Choosing N-representability conditions beyond P, Q and G: 8 electrons in 8 orbitals of the molecule SC1NO1

The molecule CH₃NOS (SMILES SC1NO1). Bond lengths in Å: S–C 1.79; S–H5 1.33. We keep 8 electrons in 8 localized RHF/6-31G orbitals, and freeze the other 32. Filled in the mean field: 1 = σ(S–C), 2 = σ(S–H5), 3 = p(O), 4 = p(S). Empty: 5 = σ*(S–C), 6 = σ*(S–H5), 7 = outer p(S), 8 = outer p(O). Outer orbitals lie beyond the valence shells.

H = Σ h_pq E_pq + ½ Σ (pq|rs)(E_pq E_rs − δ_qr E_ps), where E_pq = a_p†a_q + b_p†b_q, and a and b annihilate up and down electrons. Our bounds are for this finite model, defined by these rounded integrals, with h_pq = h_qp, (pq|rs) = (qp|rs) = (rs|pq) and all others zero. Repulsion integrals under 12 were replaced by their mean field. All energies are in millihartree.
h11 = −3378, h22 = −3204, h33 = −2679, h44 = −2755, h55 = −2568, h66 = −2384, h77 = −1762, h88 = −1287, h12 = −191, h13 = 63, h14 = 1, h15 = −68, h16 = −56, h18 = −20, h23 = 8, h24 = 1, h25 = −81, h26 = −189, h28 = −21, h34 = −10, h35 = −40, h37 = 37, h38 = 219, h47 = 390, h48 = −52, h56 = −2, h57 = 2, h58 = 7, h67 = −3, h68 = −1, h78 = 19
(11|11) = 612, (11|22) = 357, (11|33) = 272, (11|44) = 386, (11|55) = 528, (11|66) = 343, (11|77) = 312, (11|88) = 264, (22|22) = 610, (22|33) = 201, (22|44) = 392, (22|55) = 348, (22|66) = 546, (22|77) = 321, (22|88) = 209, (33|33) = 783, (33|44) = 192, (33|55) = 272, (33|66) = 192, (33|77) = 188, (33|88) = 615, (44|44) = 463, (44|55) = 373, (44|66) = 375, (44|77) = 366, (44|88) = 196, (55|55) = 500, (55|66) = 336, (55|77) = 306, (55|88) = 260, (66|66) = 536, (66|77) = 311, (66|88) = 201, (77|77) = 319, (77|88) = 189, (88|88) = 529
(12|12) = 16, (14|14) = 25, (15|15) = 133, (16|16) = 14, (24|24) = 28, (25|25) = 17, (26|26) = 140, (38|38) = 139, (45|45) = 19, (46|46) = 19, (47|47) = 63, (56|56) = 15, (78|78) = 14
(11|12) = 27, (11|15) = −56, (11|18) = 20, (11|25) = 28, (11|26) = 60, (11|35) = 22, (11|38) = −12, (11|47) = −75, (11|48) = 14, (11|56) = 17, (11|58) = −22, (22|12) = 16, (22|15) = 64, (22|16) = 28, (22|26) = −45, (22|28) = 21, (22|35) = 15, (22|47) = −73, (22|68) = −13, (22|78) = −14, (33|15) = −54, (33|25) = 12, (33|35) = −60, (33|37) = −37, (33|38) = −196, (33|48) = 12, (33|58) = 36, (33|78) = 73, (44|12) = 12, (44|15) = 69, (44|26) = 73, (44|35) = 18, (44|47) = −95, (44|78) = −24, (55|12) = 14, (55|15) = −51, (55|18) = 18, (55|25) = 17, (55|26) = 60, (55|35) = 20, (55|38) = −17, (55|47) = −73, (55|48) = 12, (55|58) = −19, (66|15) = 61, (66|16) = 20, (66|26) = −64, (66|28) = 20, (66|35) = 15, (66|47) = −70, (66|68) = −14, (66|78) = −14, (77|15) = 47, (77|26) = 47, (77|35) = 12, (77|47) = −54, (77|78) = −18, (88|15) = −45, (88|35) = −42, (88|37) = −24, (88|38) = −127, (88|58) = 24, (88|78) = 59
(12|16) = 12, (12|25) = 15, (12|56) = 12, (13|15) = 12, (14|45) = 18, (15|26) = 24, (15|47) = −32, (15|78) = −14, (16|56) = 12, (24|46) = 20, (24|67) = −15, (25|56) = 14, (26|47) = −37, (26|68) = 12, (35|38) = 25, (37|38) = 24, (38|58) = −20, (38|78) = −20

How cheaply can we bound the energy E of the lowest singlet to within 0.2? The variational 2-RDM (two-electron reduced density matrix) lower bound, or bootstrap, is a semidefinite program. Its unknowns are the one- and two-body moments (expectation values), and it minimizes ⟨H⟩ under conditions that the true state meets. The moments that it finds, the minimizer, need not be those of any state. They can be taken real, and averaged over spin rotations. We start with the sum rules ⟨N⟩ = 8, ⟨E_pq N⟩ = 8⟨E_pq⟩ and ⟨S²⟩ = 0, and with ⟨O†O⟩ ≥ 0 for every O that removes two electrons (the P condition), adds two (Q) or moves one (G). At each step we try further conditions, going on to larger ones, up to a limit, if none gains much. We shortlist them by their results, and from that list keep the cheapest that meets the target, or else the cheapest that gains at least two thirds as much as the best.

For orbital 1, say, α1 = a1†a1, β1 = b1†b1, α1′ = 1 − α1, n1 = E11, m1 = 2 − n1, S1 is its spin, and z1, s1 and d1 project on zero, single and double occupation. A configuration lists the number of electrons in each orbital. The upper bound comes from a truncated configuration-interaction (CI) trial state, here multireference CISD (up to two electrons moved from 22220000, 20220200 or 02222000), at −14546.377. Its main configurations, with their weights rounded down, are 22220000 97.2%, 20220200 0.90%, 02222000 0.81%, 22020002 0.28%, 22200020 0.18%, 21210110 0.16%. We build several such states with the help of full CI, which is affordable here, and pick one with a small error. Full CI also guides the search, by showing how much is left to gain. Numbers are computed in floating point unless they are called proved. Proved bounds are rounded outwards. Unproved energies and gains can be off by 1 in their last digit, as we round them so that they add up. Working uses the printed numbers, an expectation value given without working uses the unrounded moments, and a 0 may be a small number rounded.

Step 1. P, Q and G give −14548.210, which leaves a gap of 1.833. We show a few of the moments, rounded, in units of 10⁻⁴. We mostly pick ones that differ a lot from the trial state's, or that a test below depends on.
moment | meaning | trial state | minimizer
z4 | p(S) empty | 24 | 34
m2n6 | holes in σ(S–H5) times electrons in σ*(S–H5) | 395 | 426
m3n6 | holes in p(O) times electrons in σ*(S–H5) | 1 | 81
n5n6 | electrons in σ*(S–C) times electrons in σ*(S–H5) | 10 | 106
S4·S7 | spin correlation of p(S) and outer p(S) | −22 | −23
E65² | a pair from σ*(S–C) to σ*(S–H5) | 37 | 87
E74² | a pair from p(S) to outer p(S) | −863 | −957
Against the trial state, the minimizer changes the terms of H that move no electrons by +3.24. Among the others, it saves most on moving a pair from p(S) to outer p(S) (−0.59), then two electrons from σ(S–H5) and p(S) to σ*(S–H5) and outer p(S) (−0.48), then a pair from σ(S–H5) to σ*(S–C) (−0.45).
With K = n5 + n6 + n7 + n8 electrons excited, ⟨K(K − 1)⟩/⟨K⟩ would be 1 for double excitations alone. It is 1.03 in the trial state and 2.18 in the minimizer, whose excitations come in larger bunches.

To find the numbered tests, we scan thousands of simple inequalities at the minimizer, and pick a few that it breaks, favouring short ones with a large estimated gain. For contrast, we sometimes add one that it meets.

(1) An odd number of electrons in outer p(S) leaves a net spin. With Y = n7 − 1 and T = 2 S4 + S7, Y + 2Tz is odd, so its square is at least 1, and averaging over rotations gives 3Y² + 4T² ≥ 3.
⟨Y²⟩ = ⟨1 − n7 + 2 d7⟩ = 10000 − 83 + 2(24) = 9965
⟨T²⟩ = ⟨3 s4 + ¾ s7 + 4 S4·S7⟩ = 3(28) + ¾(35) + 4(−23) = 18.25
⟨3Y² + 4T² − 3⟩ = 3(9965) + 4(18.25) − 30000 = −32, which is impossible. The trial state gives 2.3.

Erdahl's T1 condition is ⟨O†O + OO†⟩ ≥ 0 for any sum O of products of three annihilators. The three-body terms cancel.
(2) This tests the amplitude for moving a pair from σ*(S–C) to σ*(S–H5) with the T1 operators u = a2a6b6 and v = a2a5b5, writing (u,v) for ⟨u†v + vu†⟩.
(u,u) = ⟨α2α6β6 + α2′α6′β6′⟩ = ⟨½ m2 + d6 − ½ m2n6⟩ = ½(225) + 105 − ½(426) = 4.5
(v,v) = ⟨α2α5β5 + α2′α5′β5′⟩ = ⟨½ m2 + d5 − ½ m2n5⟩ = ½(225) + 98 − ½(92) = 164.5
(u,v) = ⟨a6†b6†b5a5⟩ = ⟨½ E65²⟩ = ½(87) = 43.5
For O = 5u − v, (O,O) = 25(4.5) + 164.5 − 10(43.5) = −158, which is impossible. The trial state gives 136.

T2 is like T1, but for products of a creator followed by two annihilators. T2′ extends T2 by letting each of its two squares add its own single annihilators, on any of the same orbitals, to O. Braces limit O to some orbitals. Three sets in braces give the orbitals for each of O's three factors. Doublet or quartet limits O to that spin. We can ask that a few orbitals have a positive reduced density matrix, with only the electron numbers and spins that the other orbitals can complete. Its higher moments are new unknowns, shared with any other condition on those orbitals.
A condition's cost is its number of Lagrange multipliers: one for an equation or inequality, and r(r + 1)/2 for each spin block with r rows, which makes 6304 for P, Q and G. Its least eigenvalue is that of its matrix at the current minimizer, in the moments' units, with a row for each distinct product of operators. Its gain is the rise in the bound when we add it and solve again. A density matrix has a row for each allowed state. Higher moments are chosen to make the least eigenvalue as large as possible, even where kept conditions share them.
To search for good orbitals for a type of condition, we estimate the gains of many choices, solve with up to three of the most promising, and list the best. Other candidates may just take the orbitals of a numbered test. In all we solve with 13 conditions, and list 8.
condition | cost | least eigenvalue | gain
(1) alone | 1 | – | 0.013
T2 on {4,7} | 39 | −1.4 | 0.014
density matrix of {2,5,6} | 105 | −1.3 | 0.270
quartet T1 on {1,2,3,5,6,8} | 210 | −11 | 0.112
(2) for every choice of orbitals | 336 | – | 0.108
T1 on {2,4,5,6,8} | 875 | −11 | 0.316
T2′ on {1,2,5,6}†{5,6}{2,5,6} | 898 | −16 | 0.333
density matrix of {1,2,5,6} | 945 | −0.66 | 0.686
We keep the density matrix of {1,2,5,6}, and the gap falls to 1.147.

Step 2. The unit is now 10⁻⁵.
moment | meaning | trial state | minimizer
z4 | p(S) empty | 241 | 315
m3m4 | holes in p(O) times holes in p(S) | 0 | 873
m3n7 | holes in p(O) times electrons in outer p(S) | 42 | 882
m4n7 | holes in p(S) times electrons in outer p(S) | 1047 | 1331
E74² | a pair from p(S) to outer p(S) | −8626 | −9499
⟨K(K − 1)⟩/⟨K⟩ is 1.99, against 1.03 in the trial state.

(3) An orbital that is empty or doubly occupied acts as a spin ½ (Anderson's pseudospin), which adding a pair flips. W = ¼[(n7 − 1)(n8 − 1) − (E78² + E87²)] is a product of the pseudospins of outer p(S) and outer p(O). It is ¼ or −¾ if neither is singly occupied, and otherwise 0. So W ≤ ¼(1 − s7).
⟨¼(1 − s7) − W⟩ = ⟨¼ n8 + ½ d7 − ¼ n7n8 + ½ E87²⟩ = ¼(693) + ½(231) − ¼(725) + ½(−28) = 93.5, so it holds. The trial state gives 252.

(4) This tests the amplitude for moving two electrons from σ(S–H5) and σ*(S–H5) to p(S) and outer p(S) with the T1 operators u = b2a6a7, v = a4a7b7 and w = a4a6b6.
(u,u) = ⟨β2α6α7 + β2′α6′α7′⟩ = ⟨½ m2 − ¼ m2n6 − ¼ m2n7 + ¼ n6n7 − ⅓ S2·S6 − ⅓ S2·S7 + ⅓ S6·S7⟩ = 85
(v,v) = ⟨α4α7β7 + α4′α7′β7′⟩ = ⟨½ m4 + d7 − ½ m4n7⟩ = 8
(w,w) = ⟨α4α6β6 + α4′α6′β6′⟩ = ⟨½ m4 + d6 − ½ m4n6⟩ = 1117
(u,v) = ⟨a4†b7†b2a6⟩ = ⟨⅙ E42E76 + ⅓ E72E46⟩ = 91
(u,w) = ⟨−a7†b2†b6a4⟩ = ⟨−⅙ E24E76 − ⅓ E74E26⟩ = 298
(v,w) = ⟨a7†b7†b6a6⟩ = ⟨½ E76²⟩ = 55
For O = 5u − 5v − w, (O,O) = 25(85) + 25(8) + 1117 − 50(91) − 10(298) + 10(55) = −3538, which is impossible. The trial state gives 1573.

(5) An odd number of electrons in p(O), outer p(S) and outer p(O) leaves a net spin. With Y = m3 − n7 − n8 + 1 and T = S3 − 2 S4 − S7 − S8, Y + 2Tz is odd, so 3Y² + 4T² ≥ 3.
⟨Y²⟩ = ⟨1 + 3 m3 − n7 − n8 + 2 z3 + 2 d7 + 2 d8 − 2 m3n7 − 2 m3n8 + 2 n7n8⟩ = 100000 + 3(772) − 817 − 693 + 2(375) + 2(231) + 2(308) − 2(882) − 2(1369) + 2(725) = 99582
⟨T²⟩ = ⟨¾ s3 + 3 s4 + ¾ s7 + ¾ s8 − 4 S3·S4 − 2 S3·S7 − 2 S3·S8 + 4 S4·S7 + 4 S4·S8 + 2 S7·S8⟩ = ¾(23) + 3(254) + ¾(354) + ¾(76) − 4(8) − 2(−9) − 2(−3) + 4(−219) + 4(2) + 2(−15) ≈ 196
⟨3Y² + 4T² − 3⟩ = 3(99582) + 4(196) − 300000 = −470, which is impossible. The trial state gives 549. Mixing in 470/1019 ≈ 46% of the trial state would repair it, so alone it can close at most that much of the gap.

(6) W = 3 S4·S7 + S2·S4 vanishes unless p(S) has an unpaired electron. If only orbital 7 has one too, W ≥ −9/4, and if only 2 has, W ≥ −¾. If both have, W is 1 in the quartet and −1 ± ½√7 in the doublets. So, rounding down, W ≥ −(19/8) s4.
⟨(19/8) s4 + 3 S4·S7 + S2·S4⟩ = (19/8)(254) + 3(−219) + (−47) ≈ −101, which is impossible. The trial state gives 29. So alone it can close at most 101/130 ≈ 78% of the gap.

We solve with 16 conditions, and list 11.
condition | cost | least eigenvalue | gain
(5) alone | 1 | – | 0.006
(6) alone | 1 | – | 0.034
density matrix of {7,8} | 15 | 4.0 | 0.000
T1 on {2,4}{6,7}{6,7} | 39 | −96 | 0.046
T1 on {2,4,6,7} | 220 | −103 | 0.089
T2′ on {2,4,5}†{4}{6,7} | 274 | −56 | 0.091
T2 on {4,5,7} | 423 | −55 | 0.059
quartet T2 on {1,2,4,6,7,8}†{2,6,7}{4,6,7} | 666 | −115 | 0.236
T1 on {4,6}{1,4,6,7}{2,4,7,8} | 885 | −104 | 0.089
density matrix of {2,4,6,7} | 945 | −3.3 | 0.227
density matrix of {3,4,7,8} | 945 | −7.1 | 0.210
We keep quartet T2 on {1,2,4,6,7,8}†{2,6,7}{4,6,7}, and the gap falls to 0.911.

Step 3.
moment | meaning | trial state | minimizer
m3m4 | holes in p(O) times holes in p(S) | 0 | 875
m3n5 | holes in p(O) times electrons in σ*(S–C) | 91 | 688
m3n7 | holes in p(O) times electrons in outer p(S) | 42 | 794
E74² | a pair from p(S) to outer p(S) | −8626 | −9256
E75m3 | an electron from σ*(S–C) to outer p(S), times holes in p(O) | 54 | −320
⟨K(K − 1)⟩/⟨K⟩ is 1.77, against 1.03 in the trial state.

(7) This tests the amplitude for moving an electron from σ*(S–C) to outer p(S) with the T1 operators u = a1a3a5, v = a3a5a8 and w = a1a3a7.
(u,u) = ⟨α1α3α5 + α1′α3′α5′⟩ = ⟨½ n5 + ¼ m1m3 − ¼ m1n5 − ¼ m3n5 + ⅓ S1·S3 + ⅓ S1·S5 + ⅓ S3·S5⟩ = 0
(v,v) = ⟨α3α5α8 + α3′α5′α8′⟩ = ⟨½ m3 − ¼ m3n5 − ¼ m3n8 + ¼ n5n8 + ⅓ S3·S5 + ⅓ S3·S8 + ⅓ S5·S8⟩ = −6, which is already impossible
(w,w) = ⟨α1α3α7 + α1′α3′α7′⟩ = ⟨½ n7 + ¼ m1m3 − ¼ m1n7 − ¼ m3n7 + ⅓ S1·S3 + ⅓ S1·S7 + ⅓ S3·S7⟩ = 149
(u,v) = ⟨−a8†a1α3′ + a8†a1α5⟩ = ⟨−⅙ E81m3 + ⅙ E81n5 − ⅙ E83E31 − ⅙ E51E85⟩ = −17
(u,w) = ⟨a7†a5 − a7†a5α1′ − a7†a5α3′⟩ = ⟨½ E75 − ⅙ E75m1 − ⅙ E75m3 − ⅙ E71E15 − ⅙ E73E35⟩ = 76
(v,w) = ⟨−a5†a8†a7a1⟩ = ⟨−⅙ E51E87 + ⅙ E81E57⟩ = 1
For O = 3u + 2v − w, (O,O) = 9(0) + 4(−6) + 149 + 12(−17) − 6(76) − 4(1) = −539, which is impossible. The trial state gives 769.

We solve with 13 conditions, and list 8.
condition | cost | least eigenvalue | gain
(7) with any coefficients | 6 | −39 | 0.013
T1 on {3}{1,8}{5,7} | 46 | −41 | 0.015
T2′ on {1,5,8}†{1}{5,7} | 231 | −52 | 0.027
T1 on {3}{1,4,5}{1,5,7,8} | 255 | −62 | 0.043
T2 on {1,5,8} | 423 | −42 | 0.037
quartet T2 on {1,4,5,8}†{1,5,7,8}{4,5,7,8} | 820 | −98 | 0.111
density matrix of {3,5,7,8} | 945 | −6.6 | 0.220
density matrix of {2,4,6,7} | 945 | −0.35 | 0.036
The last addition has cut the gain of the density matrix of {2,4,6,7} from 0.227 to 0.036. We keep the density matrix of {3,5,7,8}, and the gap falls to 0.691.

Step 4. The unit is now 10⁻⁴.
moment | meaning | trial state | minimizer
m1n5 | holes in σ(S–C) times electrons in σ*(S–C) | 353 | 364
m4n5 | holes in p(S) times electrons in σ*(S–C) | 25 | 70
n5n7 | electrons in σ*(S–C) times electrons in outer p(S) | 13 | 57
E31 | an electron from σ(S–C) to p(O) | −11 | −19
E62E74 | electrons from σ(S–H5) to σ*(S–H5) and from p(S) to outer p(S) | 816 | 853
Against the trial state, the minimizer changes the terms of H that move no electrons by +1.88. Among the others, it saves most on moving two electrons from σ(S–H5) and p(S) to σ*(S–H5) and outer p(S) (−0.28), then a pair from p(S) to outer p(S) (−0.24), then a pair from p(O) to outer p(O) (−0.22).
⟨K(K − 1)⟩/⟨K⟩ is 1.32, against 1.03 in the trial state.

(8) This tests the amplitude for moving an electron from σ(S–C) to p(O) with the T1 operators u = a3a5a8, v = a1a5a8 and w = a3a5a7.
(u,u) = ⟨α3α5α8 + α3′α5′α8′⟩ = ⟨½ m3 − ¼ m3n5 − ¼ m3n8 + ¼ n5n8 + ⅓ S3·S5 + ⅓ S3·S8 + ⅓ S5·S8⟩ = ½(75) − ¼(14) − ¼(134) + ¼(7) + ⅓(−1) + ⅓(0) + ⅓(−3) ≈ 0.9
(v,v) = ⟨α1α5α8 + α1′α5′α8′⟩ = ⟨½ m1 − ¼ m1n5 − ¼ m1n8 + ¼ n5n8 + ⅓ S1·S5 + ⅓ S1·S8 + ⅓ S5·S8⟩ = ½(195) − ¼(364) − ¼(6) + ¼(7) + ⅓(−13) + ⅓(0) + ⅓(−3) ≈ 1.4
(w,w) = ⟨α3α5α7 + α3′α5′α7′⟩ = ⟨½ m3 − ¼ m3n5 − ¼ m3n7 + ¼ n5n7 + ⅓ S3·S5 + ⅓ S3·S7 + ⅓ S5·S7⟩ = ½(75) − ¼(14) − ¼(9) + ¼(57) + ⅓(−1) + ⅓(0) + ⅓(4) = 47
(u,v) = ⟨−a3†a1 + a3†a1α5 + a3†a1α8⟩ = ⟨−½ E31 + ⅙ E31n5 + ⅙ E31n8 − ⅙ E51E35 − ⅙ E81E38⟩ = −½(−19) + ⅙(−22) + ⅙(−4) − ⅙(12) − ⅙(2) ≈ 2.8
(u,w) = ⟨−a8†a7α3′ + a8†a7α5⟩ = ⟨−⅙ E87m3 + ⅙ E87n5 − ⅙ E83E37 − ⅙ E57E85⟩ = −⅙(25) + ⅙(−4) − ⅙(12) − ⅙(3) ≈ −7.3
(v,w) = ⟨a1†a8†a7a3⟩ = ⟨⅙ E13E87 − ⅙ E83E17⟩ = ⅙(−1) − ⅙(0) ≈ −0.2
For O = 6u − 5v + w, (O,O) = 36(0.9) + 25(1.4) + 47 − 60(2.8) + 12(−7.3) − 10(−0.2) ≈ −139, which is impossible. The trial state gives 42. So alone it can close at most 139/181 ≈ 77% of the gap.

We solve with 26 conditions, and list 12. From a long list like this one we also drop some at random, but never the best of all.
condition | cost | least eigenvalue | gain
(8) alone | 1 | – | 0.014
T1 on {5}{1,3}{7,8} | 46 | −2.1 | 0.016
T2′ on {1,3,5} | 606 | −1.5 | 0.014
T2′ on {1,5,8}†{1,5}{4,7} | 673 | −7.9 | 0.020
quartet T2 on {1,4,5,8}†{1,5,7,8}{4,5,7,8} | 820 | −6.8 | 0.040
density matrix of {1,4,5,7} | 945 | −0.32 | 0.076
quartet T1 | 1596 | −3.8 | 0.086
T2′ on {1,4,5,7}†{1,4,7}{4,5,7} | 2380 | −11 | 0.037
T1 on {1,2,3,4,5,8} | 2695 | −4.7 | 0.072
T1 on {1,2,3,4,5,7,8} | 6958 | −9.5 | 0.158
T2′ on {1,2,3,4,5,7,8}†{1,4,5}{1,3,5,7} | 13951 | −16 | 0.084
T2 on {1,2,3,5,7,8}†{1,3,5}{1,4,5,7,8} | 14874 | −10 | 0.083
We keep T1 on {1,2,3,4,5,7,8}, and the gap falls to 0.533.

Step 5.
moment | meaning | trial state | minimizer
m2m3 | holes in σ(S–H5) times holes in p(O) | 1 | 19
m3n6 | holes in p(O) times electrons in σ*(S–H5) | 1 | 28
n6n8 | electrons in σ*(S–H5) times electrons in outer p(O) | 1 | 26
E74² | a pair from p(S) to outer p(S) | −863 | −896
E72E64 | electrons from σ(S–H5) to outer p(S) and from p(S) to σ*(S–H5) | −353 | −311

We solve with 8 conditions, and list 7.
condition | cost | least eigenvalue | gain
density matrix of {2,5,6,8} | 945 | −0.06 | 0.055
quartet T1 | 1596 | −2.2 | 0.022
T2′ on {2,4,5,6,7,8}†{6,7,8}{2,4,5,6} | 13536 | −3.1 | 0.036
all of T1 | 15792 | −3.7 | 0.116
T2′ on {2,3,4,5,6,7,8}†{4,6,7,8}{2,4,5,6,7,8} | 33292 | −5.0 | 0.064
T2′ on {1,2,3,4,5,7,8} | 74781 | −8.1 | 0.131
T2 on {1,2,4,5,6,7,8}†{2,3,4,6,8}{1,3,4,5,6,7,8} | 87031 | −5.5 | 0.162
We keep all of T1, and the gap falls to 0.417.

Step 6.
moment | meaning | trial state | minimizer
m3m4 | holes in p(O) times holes in p(S) | 0 | 14
m3n6 | holes in p(O) times electrons in σ*(S–H5) | 1 | 21
n6n8 | electrons in σ*(S–H5) times electrons in outer p(O) | 1 | 18
E51E74 | electrons from σ(S–C) to σ*(S–C) and from p(S) to outer p(S) | 684 | 711
E62E74 | electrons from σ(S–H5) to σ*(S–H5) and from p(S) to outer p(S) | 816 | 854

We solve with 4 conditions, and list 3.
condition | cost | least eigenvalue | gain
density matrix of {3,4,7,8} | 945 | −0.02 | 0.022
quartet T2 | 25200 | −1.1 | 0.062
T2 on {1,2,4,5,6,7,8}†{2,3,4,6,8}{1,3,4,5,6,7,8} | 87031 | −2.5 | 0.089
We keep quartet T2, and the gap falls to 0.355.

Step 7. The unit is now 10⁻⁵.
moment | meaning | trial state | minimizer
m3m4 | holes in p(O) times holes in p(S) | 0 | 92
m3n6 | holes in p(O) times electrons in σ*(S–H5) | 13 | 155
n6n8 | electrons in σ*(S–H5) times electrons in outer p(O) | 12 | 135
E83² | a pair from p(O) to outer p(O) | −10790 | −10925
E62E74 | electrons from σ(S–H5) to σ*(S–H5) and from p(S) to outer p(S) | 8161 | 8470
Against the trial state, the minimizer changes the terms of H that move no electrons by +0.98. Among the others, it saves most on moving two electrons from σ(S–H5) and p(S) to σ*(S–H5) and outer p(S) (−0.23), then a pair from p(O) to outer p(O) (−0.19), then a pair from p(S) to outer p(S) (−0.15).

condition | cost | least eigenvalue | gain
T2 on {2,3,5,6,7,8} | 27531 | −18 | 0.019
T2′ on {1,2,3,4,5,6,7,8}†{1,2,3,5,8}{1,2,3,5,6,7,8} | 83756 | −37 | 0.079
We keep T2′ on {1,2,3,4,5,6,7,8}†{1,2,3,5,8}{1,2,3,5,6,7,8}, and the gap falls to 0.276.

We stop here, as the conditions have grown too costly.

These seven additions cost 134262, and fall short of the target. Leaving out each addition in turn would lose 0.008, 0.000, 0.000, 0.000, 0.037, 0.010 and 0.079. For comparison, P, Q and G would leave 0.567 with all of T1 at a cost of 15792, or 0.163 with all of T2′ at a cost of 164856.

For the conditions that we kept, the Lagrange multipliers write H as a constant plus terms with nonnegative expectation values (a sum-of-squares certificate, too long to print). Rounding them and the trial state, checking in exact arithmetic and rounding the result outwards proves −14546.653 ≤ E ≤ −14546.376.
Evaluating the certificate in the trial state shows where the remaining gap is, rounded so as to add up: 0.023 in P, 0.004 in Q, 0.129 in G, 0.013 in the density matrix of {1,2,5,6}, 0.002 in the density matrix of {3,5,7,8}, 0.015 in all of T1, 0.011 in quartet T2 and 0.079 in T2′ on {1,2,3,4,5,6,7,8}†{1,2,3,5,8}{1,2,3,5,6,7,8}. The other conditions have under 0.001 each. Full CI gives −14546.515, so 0.138 of the gap is the trial state's own error.